Effective mass along ∇x from the ground state's density, in a tetragonal lattice with space group P4bm

In the infinite continuum, H = −∇² + (∇²√ρ)/√ρ has ground state √ρ, where

ρ = 1 − 0.4 C₁ + 0.8 C₂ + 0.15 C₃
C₁ = sin z
C₂ = cos x cos y cos z
C₃ = sin 2x sin y − sin x sin 2y

The coordinates are the phases of the reciprocal basis vectors, in which ∇² = ∂x² + ∂y² + 0.75∂z². For small k along ∇x the lowest band is φ|k|². Bound φ = m/m*, which is also a mean-field condensate's superfluid fraction at this density.

Bounds are rounded outwards (lower ones down, upper ones up). Percentages come from the printed numbers.

For periodic u, the state √ρ exp(iκ(x + u)) has energy κ²J, where J = ⟨ρ|∇(x + u)|²⟩ is a mean over the cell. The best u is exact to order κ², so φ = min J. Subdividing the cell proves 0.1 ≤ ρ ≤ 1.9, so φ ≥ 0.1. By Cauchy–Schwarz, any conserved current also gives a lower bound. A uniform one gives φ ≥ 1/⟨1/ρ⟩ ≥ 0.77, and straight streamlines (Leggett) the mean of each line's harmonic mean, φ ≥ 0.88. At fixed x, ρ averages to 1, so no u(x) improves on φ ≤ 1.

Any u has a residual r = ∇·ρ∇(x + u), and correcting it would lower J by exactly ⟨r (−∇·ρ∇)⁻¹ r⟩. Replacing ρ there by its extremes puts the minimum between J − R/0.1 and J − R/1.9, where R = ⟨r (−∇²)⁻¹ r⟩. These 23 waves are needed, with −∇²f = tf:

wave | t | mean square
f₁ = sin x cos y cos z | 2.75 | 1/8
f₂ = cos 2x sin y | 5 | 1/4
f₃ = cos x sin 2y | 5 | 1/4
f₄ = sin y cos z | 1.75 | 1/4
f₅ = sin x cos y | 2 | 1/4
f₆ = sin 2x | 4 | 1/2
f₇ = sin x cos y sin 2z | 5 | 1/8
f₈ = cos 2x sin y sin z | 5.75 | 1/8
f₉ = cos 2x sin y cos z | 5.75 | 1/8
f₁₀ = cos x sin 2y sin z | 5.75 | 1/8
f₁₁ = cos x sin 2y cos z | 5.75 | 1/8
f₁₂ = sin 2x cos 2z | 7 | 1/4
f₁₃ = sin 2x cos 2y | 8 | 1/4
f₁₄ = sin 3y cos z | 9.75 | 1/4
f₁₅ = sin 3x cos y | 10 | 1/4
f₁₆ = sin x cos 3y | 10 | 1/4
f₁₇ = sin 2x cos 2y cos 2z | 11 | 1/8
f₁₈ = cos 3x sin 2y cos z | 13.75 | 1/8
f₁₉ = cos 2x sin 3y cos z | 13.75 | 1/8
f₂₀ = sin 4x | 16 | 1/2
f₂₁ = sin 3x cos 3y | 18 | 1/4
f₂₂ = sin 4x cos 2y | 20 | 1/4
f₂₃ = sin 2x cos 4y | 20 | 1/4

∇x·∇C₁ = 0, ∇x·∇C₂ = −f₁ and ∇x·∇C₃ = 2 f₂ − f₃. So u = 0 has r = −0.8 f₁ + 0.3 f₂ − 0.15 f₃ and R = 0.8²×(1/8)/2.75 + 0.3²×(1/4)/5 + 0.15²×(1/4)/5 ≈ 0.03472, giving 0.652 ≤ φ ≤ 0.982, which gains nothing from below. Next vary u in f₁, f₂ and f₃.

−∇·(C₁∇f₁) = (7/4) f₇
−∇·(C₂∇f₁) = (1/4) f₆ + (7/16) f₁₂ + (1/2) f₁₃ + (11/16) f₁₇
−∇·(C₃∇f₁) = (1/16) f₄ + (7/16) f₉ + (7/16) f₁₁ − (15/16) f₁₄ − (23/16) f₁₈ + (23/16) f₁₉
−∇·(C₁∇f₂) = 5 f₈
−∇·(C₂∇f₂) = f₁₁ + 2 f₁₈
−∇·(C₃∇f₂) = (1/4) f₅ − (5/4) f₁₅ − (5/4) f₁₆ + 2 f₂₀ + (9/4) f₂₁ − (5/2) f₂₂
−∇·(C₁∇f₃) = 5 f₁₀
−∇·(C₂∇f₃) = (1/2) f₄ + f₉ + (3/2) f₁₄ + 2 f₁₉
−∇·(C₃∇f₃) = (1/4) f₅ − (1/2) f₆ + (5/4) f₁₅ − (5/4) f₁₆ − (9/4) f₂₁ + (5/2) f₂₃

With coefficients c₁, c₂ and c₃, J = 1 + 0.2 c₁ − 0.15 c₂ + 0.075 c₃ + 0.34375 c₁² + 1.25 c₂² + 1.25 c₃². Near its minimum, u = −0.29 f₁ + 0.06 f₂ − 0.03 f₃ has J ≈ 0.9653 and
r = −0.0025 f₁ + 0.01471875 f₄ − 0.001125 f₅ + 0.05575 f₆ − 0.203 f₇ + 0.12 f₈ + 0.04303125 f₉ − 0.06 f₁₀ − 0.02896875 f₁₁ + 0.1015 f₁₂ + 0.116 f₁₃ − 0.00478125 f₁₄ + 0.016875 f₁₅ + 0.005625 f₁₆ + 0.1595 f₁₇ − 0.15853125 f₁₈ + 0.11053125 f₁₉ − 0.018 f₂₀ − 0.030375 f₂₁ + 0.0225 f₂₂ + 0.01125 f₂₃.
Then R ≈ 0.00336 (its largest parts being 31% from f₇, 13% from f₁₃ and 12% from f₆), so 0.931 ≤ φ ≤ 0.964. The best u has the symmetry of ∇x·∇ρ, and all such waves up to a cutoff give:

symmetrized waves in u | J ≤ | φ ≥ | φ ≤ | width/(1 − φ) | time
15 with t ≤ 5 | 0.964 | 0.942 | 0.963 | 53% | 2 ms
33 with t ≤ 9 | 0.9622 | 0.9527 | 0.9617 | 23% | 4 ms
76 with t ≤ 16 | 0.9611 | 0.9590 | 0.9610 | 5.1% | 1 ms
168 with t ≤ 26.75 | 0.96078 | 0.96031 | 0.96076 | 1.1% | 4 ms
374 with t ≤ 45.75 | 0.960701 | 0.960629 | 0.960697 | 0.17% | 14 ms

So 1.040910 ≤ m*/m ≤ 1.040985. Second order in ρ − 1 gives 1 − 0.03472, which is provably too high, by about 12% of 1 − φ. Along ∇z, φ lies in [0.8865, 0.8866], so that direction is heavier.

Changing the modulation gives:

ρ | second order | certified φ
1 − 0.2 C₁ + 0.4 C₂ + 0.075 C₃ | 0.9913 | [0.9910, 0.9911]
1 + 0.8 C₂ + 0.15 C₃ | 0.9653 | [0.9628, 0.9629]
1 − 0.4 C₁ + 0.15 C₃ | 0.9944 | [0.9938, 0.9939]
1 − 0.4 C₁ + 0.8 C₂ | 0.9709 | [0.9675, 0.9676]